Umbrella motion of bromofluoroborane

Let x measure the pyramidal distortion at B in bromofluoroborane (SMILES FBBr), as mass-weighted distance from planarity along a relaxed path, in units of 0.69 √u Å. In cm⁻¹, on the whole line,

H = −35.4 d²/dx² + V, V = 5014x² − 685x⁴ + 145x⁶.

V was fitted to CCSD(T)/def2-TZVPP energies for |x| ≤ 1.4 (rms error under 0.5 cm⁻¹); the rounded numbers define H. Bound the lowest even and odd levels, E₀ and E₁, and their difference δ. All claims are about this model, not about experiment.

Bounds, including derived ones and any figure marked "at most", are rounded outwards (lower ones down, upper ones up). Widths, ratios and the percentage come from the printed numbers.

V has a single minimum, at x = 0, with harmonic quantum 842.6. A tangent to V as a function of x² is an oscillator that lies under it:

V ≈ −0.05 + 4205.01x² + (0.009 + 145x²)(x² − 2.3621)².

Dropping the last term gives E₀ ≥ 385.7, from −0.05 + √(35.4·4205.01). That falls short of the best upper bound below by 7.7% of the zero-point energy, 417.8. The tangent at x² = 2.363 gives E₁ ≥ 1156.0, from −1.51 + 3√(35.4·4205.63).

Bazley and Fox keep part of what was dropped: R² ≥ RPR for any projector P. For that take

V = −2056.54 + 4947.35x² + (214 + 145x²)(x² − 3.1)².

Its oscillator has states |n⟩ at −2056.54 + 418.493(2n + 1), and R = x² − 3.1 has ⟨n|R|n⟩ = 0.04229(2n + 1) − 3.1 and ⟨n + 2|R|n⟩ = 0.04229√((n + 1)(n + 2)). The rest of V is 214R² + 145(xR)². With P on the first N states of a given parity (in the last square, on x times those), only finitely many levels move. For N = 1, R|0⟩ = −3.058|0⟩ + 0.05981|2⟩ and xR|1⟩ = −0.6114|0⟩ − 0.8278|2⟩ + 0.04261|4⟩, so the even block is

[417.0, 34.3, −3.8; 34.3, 136.1, −5.1; −3.8, −5.1, 1710.2],

with lowest eigenvalue at least 131.9; the first unmoved even level is 3384. The smaller of the two bounds E₀, and is still below the tangent bound. Upper ends in the table are Ritz values in the same N + 2 states.

N | E₀ | E₁ | δ | width/final δ | time
1 | [131, 418] | [954, 1247] | [536, 1116] | 0.70 | 9 ms
2 | [417.7631, 417.7716] | [1246.379, 1246.410] | [828.607, 828.647] | 4.8×10⁻⁵ | 7 ms
3 | [417.771486, 417.771553] | [1246.40901, 1246.40940] | [828.63745, 828.63792] | 5.7×10⁻⁷ | 10 ms
4 | [417.77155274, 417.77155291] | [1246.40939713, 1246.40939768] | [828.63784, 828.63785] | 1.2×10⁻⁸ | 10 ms
5 | [417.771552895, 417.771552903] | [1246.40939762, 1246.40939768] | [828.63784, 828.63785] | 1.2×10⁻⁸ | 10 ms

The two brackets separate at N = 1. At N = 2 the lower bound on E₀ is off by at most 0.0085 and the upper one by at most 4.8×10⁻⁵. The last row also gives E₂ in [2061.6576, 2061.6577] and E₃ in [2864.4534, 2864.4535]. So the fundamental of bromofluoroborane is 0.9834 times the harmonic one, and the next spacing, in [815.24820, 815.24831], is provably smaller than δ.

With the same V and other masses, and R chosen afresh for each:

change | kinetic coefficient | N | E₀ | δ | lower end/828.63784
D for H throughout | 25.5 | 4 | [355.016, 355.017] | [705.01, 705.02] | 0.851
T for H throughout | 22 | 4 | [329.918, 329.919] | [655.49, 655.50] | 0.791

Gaps and ratios use the printed bounds unless stated. Intermediate decimals and uncertified values are each rounded from full precision. The final bounds are the row N = 5, and the worked block is the row N = 1.